Boundary terms in a cluster bound for the Hubbard model on the triangular lattice at n = 1

Spin-½ electrons move on an infinite two-dimensional lattice. The bond vectors, in the lattice basis, are (1,0), (0,1), (1,1). Each site has six bonds.

  H = −Σ_bonds t T_ij + Σ_sites U d_i,

with T_ij = Σ_σ (c†_iσ c_jσ + h.c.), n_i = n_i↑ + n_i↓ and d_i = n_i↑ n_i↓. Here t = 1 and U = 16. There is n = 1 electron per site, and e is the ground-state energy per site.

Take the cluster 00 01 02 11 12, with sites numbered 1 to 5 in that order. Sites are named by position, so 10 is the site at (1,0). Which equalities between the means of equivalent operators raise its lower bound on e most, starting from equal weights?

Bounds are rounded outwards (lower ones down, upper ones up). Gaps and percentages come from the printed numbers.

Averaging a ground state over the lattice's symmetries keeps its energy and gives equivalent terms equal means. So if a cluster operator h has the same total coefficient, for each type of term, as one cell of H − μ Σ n_i, then e − μ = ⟨h⟩, which is at least the lowest level λ of h over all sectors of particle number and Sᶻ. Each bound has its own best μ, and a cluster's means refer to a mixture of the lowest states of h with the right density. The cluster has the bonds 12 14 23 24 25 35 45. Equal weights give
  h = −(3/7)(T_12 + T_14 + T_23 + T_24 + T_25 + T_35 + T_45) + 3.2(d_1 + d_2 + d_3 + d_4 + d_5) − μ[0.2(n_1 + n_2 + n_3 + n_4 + n_5)],
and e ≥ −0.7488 at μ ≈ 5.26. The largest sector has 100 states. Some of the means that should agree are (uncertified)
  d_1 0.027, d_2 0.052, d_4 0.039;
  T_12 0.598, T_14 0.350, T_24 0.264, T_45 0.702.

Upper bounds come from trial states. Uncorrelated sites, filled at random so as to minimize just the on-site terms, have energy 0. A Hartree–Fock state in a tripled cell (local spins up to 0.48, hardly any net spin) gives e ≤ −0.2741. Separate strips holding 5/6 of the bonds, in matrix-product states of bond dimension 120, give e ≤ −0.2665. A gap is the distance from a lower bound to −0.2741, relative to the energy 0.2741 gained over the uncorrelated sites.

If operators F and G are equivalent in the lattice, a multiple of F − G may be added to h, and the best one forces ⟨F⟩ = ⟨G⟩. Below, operators are averaged over the permutations generated by (1 3)(4 5). We write S_i for the spin at i, X_ij = Σ_σ (c†_iσ c_jσ + h.c.) n_i,−σ, Y_ij = Σ_σ (c†_iσ c_jσ + h.c.)(n_i,−σ − n_j,−σ)² and S_ij = ½ c†_i σ c_j + h.c. (σ being the Pauli matrices). For the five types of operator whose means disagree most, among simple ones on up to three orbitals, imposing just the most violated relation gives
  n_1 S_2·S_4 − n_2 S_4·S_5, with mean 0.491: e ≥ −0.7216;
  n_1 S_2·S_5 − n_1 S_4·S_5, with mean 0.489: e ≥ −0.7212;
  S_2·S_4 − S_4·S_5, with mean 0.487: e ≥ −0.7211;
  n_2 T_45 − n_4 T_25, with mean 0.486: e ≥ −0.7290;
  Y_45 − Y_24, with mean 0.455: e ≥ −0.7264.
Each step below makes such trials and keeps the best, reoptimizing all coefficients. An arrow is a translation, and ~ another symmetry.
step | F | G | their sites | ⟨F⟩, ⟨G⟩ before | both after | lower bound | its rise as a share of the starting gap
1 | S_2·S_4 | S_4·S_5 | 01 11 ~ 11 12 | −0.064, −0.551 | 0.062 | −0.7211 | 5.8%
2 | n_1 S_4·S_5 | n_4 S_3·S_5 | 00 11 12 ~ 11 02 12 | 0.058, −0.362 | −0.214 | −0.7114 | 2.0%
3 | S_4·S_25 | S_4·S_12 | 11 01 12 ~ 11 00 01 | 0.025, −0.039 | −0.017 | −0.7038 | 1.6%
4 | S_1·S_24 | S_2·S_14 | 00 01 11 ~ 01 00 11 | 0.017, −0.041 | −0.029 | −0.6996 | 0.9%
5 | n_2 S_1·S_4 | n_4 S_1·S_2 | 01 00 11 ~ 11 00 01 | −0.163, −0.250 | −0.195 | −0.6907 | 1.9%
6 | n_1 d_2 | n_2 d_1 | 00 01 ~ 01 00 | 0.038, 0.015 | 0.023 | −0.6739 | 3.5%
7 | X_14 | X_24 | 00 11 ~ 01 11 | 0.284, 0.170 | 0.192 | −0.6343 | 8.3%
8 | X_12 | X_21 | 00 01 ~ 01 00 | 0.263, 0.170 | 0.203 | −0.6238 | 2.2%
9 | X_41 | X_24 | 11 00 ~ 01 11 | 0.235, 0.192 | 0.205 | −0.6212 | 0.5%

At step 7 the largest mismatch, 0.127 between T_14 and T_24, would have gained 0.0117, against 0.0396 for the one kept. Steps 1, 2, 3, 4, 5, 6, 7, 8 and 9 bring in operators that h did not contain. Rounded to three decimals, the final certificate, at μ = 5.575, adds to h
  0.095(S_2·S_4 − S_4·S_5) + 0.125(n_1 S_4·S_5 − n_4 S_3·S_5) + 0.234(S_4·S_25 − S_4·S_12) + 0.332(S_1·S_24 − S_2·S_14) + 0.134(n_2 S_1·S_4 − n_4 S_1·S_2) + 4.134(n_1 d_2 − n_2 d_1) + 0.55(X_14 − X_24) + 0.217(X_12 − X_21) + 0.122(X_41 − X_24).
With 0, 1, 2, … electrons the lowest levels are about 0.00, −2.37, −4.53, −5.52, −6.196, −6.196, −6.196, −6.08, −4.18, −1.66, 4.85. The proved minimum gives e ≥ −6.1964 + 5.575 = −0.6214. A separate certificate, not shown, has less rounded coefficients, and its own minimum over all particle numbers gives −0.6212.

Optimizing the weights of H's terms imposes 7 relations and gives −0.6291. Whole families, with P_ij = c†_i↑ c†_i↓ c_j↓ c_j↑ + h.c. and R_kij = c†_k↑ c†_k↓ (c_i↓ c_j↑ + c_j↓ c_i↑) + h.c., add to that:
family | more relations | lower bound | share of that gap closed
+ S_k·S_ij | 8 | −0.5864 | 12%
+ n_i n_j | 3 | −0.6099 | 5.4%
+ Y_ij | 3 | −0.6104 | 5.3%
+ d_k T_ij | 8 | −0.6107 | 5.2%
+ d_k S_i·S_j | 8 | −0.6126 | 4.6%
+ n_i d_j | 7 | −0.6146 | 4.1%
+ X_ij | 7 | −0.6154 | 3.9%
+ n_k n_i n_j | 2 | −0.6170 | 3.4%
+ n_k S_i·S_j | 8 | −0.6213 | 2.2%
+ n_k T_ij | 8 | −0.6240 | 1.4%
+ P_ij | 3 | −0.6244 | 1.3%
+ R_kij | 8 | −0.6258 | 0.9%
+ S_i·S_j | 3 | −0.6268 | 0.6%
+ d_i d_j | 3 | −0.6279 | 0.3%
+ the families on up to two orbitals together | 29 | −0.5822 | 13%
+ the families on up to three orbitals together | 79 | −0.5251 | 29%
The first eight families' largest mismatches at the optimized weights are S_4·S_15 0.059 against S_2·S_15 −0.047; n_1 n_2 0.983 against n_1 n_4 0.975; Y_45 0.414 against Y_12 0.351; d_1 T_25 0.027 against d_4 T_35 0.006; d_1 S_2·S_4 0.001 against d_2 S_4·S_5 −0.010; n_1 d_2 0.029 against n_1 d_4 0.024; X_41 0.225 against X_14 0.197; n_1 n_2 n_5 0.957 against n_1 n_4 n_5 0.945.
The last row took 18 s from a warm start, and the nine chosen relations reach 57% of its gain over their starting point.

The gap 0.2510 of the best bound splits among the terms of H by the difference of their uncertified means:
term | coefficient per site | mean in the bound | in the best trial state | part of the gap
d_i | 16 | 0.0344 | 0.0163 | −0.290
T_ij | −3 | 0.3587 | 0.1783 | 0.541

Result: −0.5251 ≤ e ≤ −0.2741, a gap of 92%. The lower bound comes from adding the families on up to three orbitals together, by a separate certificate that is not shown.